Band minimum with Rashba spin–orbit coupling, in a hexagonal lattice with plane group p6mm

A spin-½ particle in the infinite plane has H = p² + 1.5 p₁σy − 1.5 p₂σx + V, where p₁ and p₂ are the components of −i∇ along ∇x and across it (on the side of ∇y), and

V = 0.4 C₁ − 0.2 C₂ − 0.1 C₃
C₁ = cos x + cos y + cos(x − y)
C₂ = cos 2x + cos 2y + cos(2x − 2y)
C₃ = cos 3x + cos 3y + cos(3x − 3y)

The coordinates are the phases bᵢ·r of the cell's reciprocal basis, so ∇² = ∂x² + ∂x∂y + ∂y², with energies in units of ħ²b₁²/2m. Reciprocal vectors G = (h, j) have integer entries, and |G|² = h² + hj + j². Bound its least energy E₁ over all Bloch vectors.

Bounds are rounded outwards (lower ones down, upper ones up), and squared distances are rounded up. Percentages come from the printed numbers.

Term by term V ≥ −(0.4×3 + 0.2×3 + 0.1×3) = −2.1, and subdividing the cell proves V ≥ v = −0.901. First bound E₀, the least energy of p² + V, whose eigenfunction is positive and so fully symmetric.

function | t = p² | mean square
f₁ = 1 | 0 | 1
f₂ = cos x + cos y + cos(x − y) | 1 | 3/2
f₃ = cos(2x − y) + cos(x − 2y) + cos(x + y) | 3 | 3/2
f₄ = cos 2x + cos 2y + cos(2x − 2y) | 4 | 3/2
f₅ = cos(3x − 2y) + cos(3x − y) + cos(2x − 3y) + cos(2x + y) + cos(x − 3y) + cos(x + 2y) | 7 | 3
f₆ = cos 3x + cos 3y + cos(3x − 3y) | 9 | 3/2
f₇ = cos(4x − 3y) + cos(4x − y) + cos(3x − 4y) + cos(3x + y) + cos(x − 4y) + cos(x + 3y) | 13 | 3
f₈ = cos 4x + cos 4y + cos(4x − 4y) | 16 | 3/2

C₁f₁ = f₂
C₂f₁ = f₄
C₃f₁ = f₆
Vf₁ = 0.4 f₂ − 0.2 f₄ − 0.1 f₆
C₁f₂ = (3/2) f₁ + f₂ + f₃ + (1/2) f₄
C₂f₂ = (1/2) f₂ + f₃ + (1/2) f₅ + (1/2) f₆
C₃f₂ = (1/2) f₄ + (1/2) f₅ + (1/2) f₇ + (1/2) f₈
Vf₂ = 0.6 f₁ + 0.3 f₂ + 0.2 f₃ + 0.15 f₄ − 0.15 f₅ − 0.1 f₆ − 0.05 f₇ − 0.05 f₈

Orthogonal to f₁ and f₂, p² + V ≥ t + v ≥ 3 − 0.901 = 2.099. So E = −0.192 is a lower bound if the Schur complement of p² + V − E on f₁ and f₂ is nonnegative. Each other function lowers that by at most the product of its couplings over t + v − E, which leaves [[a, b], [b, c]], with
a = 0.192 − 0.06/3.291 − 0.015/8.291 ≥ 0.1719
c = 2.238 − 0.06/2.291 − 0.03375/3.291 − 0.0675/6.291 − 0.015/8.291 − 0.0075/12.291 − 0.00375/15.291 ≥ 2.1881
|b| = |0.6 + 0.045/3.291 − 0.015/8.291| ≤ 0.6119
As a > 0 and ac ≥ b², E₀ ≥ −0.192. From above, f₁ + u f₂ has energy (1.2 u + 1.95 u²)/(1 + 1.5 u²), and u = −0.27 gives E₀ ≤ −0.163. More functions give −0.1857 ≤ E₀ ≤ −0.1856.

Without V the least energy is min [p² − 1.5 |p|] = −0.5625, so E₁ ≥ −1.464. Multiplying the minimizing spinor plane wave by that eigenfunction gives E₁ ≤ E₀ − 0.5625 ≤ −0.748. Completing squares, H = (p₁ + 0.75σy)² + (p₂ − 0.75σx)² − 1.125 + V. A gauge field, even a matrix one, can't bring the kinetic energy below that of the spinor's modulus, so this diamagnetic inequality gives E₁ ≥ E₀ − 1.125 ≥ −1.311. Or give a share s of p² to the spin terms and the rest to V, and add the two parts' least energies. These rows include the best of s = 0.1, 0.2, …, 0.9:

s | spin part ≥ | lattice part ≥ | E₁ ≥
0.6 | −0.938 | −0.308 | −1.246
0.8 | −0.704 | −0.402 | −1.106

V's symmetries, with the spin turned to match, and time reversal leave 1/12 of the zone, a triangle with corners Γ = (0, 0), M = (1/2, 0) and K = (1/3, 1/3). Keep 146 spinor waves, and use H ≥ p² − 1.5 |p| − 0.901 on the rest, with |p| ≥ |G| − max |k|, in a Schur complement at energy 0.4, to get a lower matrix. Cut the domain into cells, and let μ be the lower matrix's least eigenvalue at k, which is at most the lowest band there. For any point c, μ − |k − c|² is concave in k, so its least value at the corners bounds the whole cell. With rounded entries, eight triangles give E₁ ≥ −0.897:

corners | μ there | c | squared distance to c | least difference
Γ, (1/4, 0), (1/12, 1/12) | −0.862, −0.891, −0.887 | (0.18, 0) | 0.033, 0.005, 0.009 | −0.896
(1/12, 1/12), (1/6, 1/24), (1/6, 1/6) | −0.887, −0.891, −0.890 | (0.16, 0.1) | 0.008, 0.004, 0.005 | −0.895
(1/6, 1/24), (1/4, 0), (1/6, 1/6) | −0.891, −0.891, −0.890 | (0.21, 0.08) | 0.006, 0.005, 0.006 | −0.897
(1/6, 1/6), (1/3, 1/12), (1/4, 1/4) | −0.890, −0.879, −0.873 | (0.21, 0.15) | 0.002, 0.012, 0.016 | −0.892
(1/4, 0), (1/3, 1/12), (1/6, 1/6) | −0.891, −0.879, −0.890 | (0.21, 0.08) | 0.005, 0.016, 0.006 | −0.896
(1/4, 0), M, (1/3, 1/12) | −0.891, −0.852, −0.879 | (0.3, 0) | 0.003, 0.040, 0.011 | −0.894
(1/4, 1/4), (1/3, 1/12), K | −0.873, −0.879, −0.856 | (0.33, 0.16) | 0.008, 0.006, 0.031 | −0.887
(1/3, 1/12), M, K | −0.879, −0.852, −0.856 | (0.33, 0.16) | 0.006, 0.028, 0.031 | −0.887

Ritz's value at about (0.135, 0.135), found by the bisection below, gives E₁ ≤ −0.891146. The slack is the distance to the best upper bound, as a share of E₀ − E₁ ≈ 0.706. Now bisect the worst cell repeatedly, each half keeping its parent's bound if that is better. Here the corner values and distances aren't rounded.

method | E₁ ≥ | slack | time
diamagnetic | −1.311 | 59% | –
sharing, s = 0.8 | −1.106 | 30% | –
one triangle | −0.942 | 7.2% | 24 ms
eight triangles | −0.8954 | 0.60% | 0.2 s
30 triangles | −0.89174 | 0.084% | 0.9 s
120 triangles | −0.891161 | 0.0021% | 4.0 s

So −0.891161 ≤ E₁ ≤ −0.891146. At Γ the band is at least −0.862, so the minimum isn't there. The spin terms gain between 1.25 and 1.26 times what they do without V. At other couplings:

spin–orbit terms times | E₀ − E₁ | without V | a near-best k
0.5 | [0.203, 0.204] | 0.141 | (0.33, 0.33)
1 | [0.705, 0.706] | 0.563 | (0.14, 0.14)
1.5 | [1.471, 1.472] | 1.266 | (0.13, 0.06)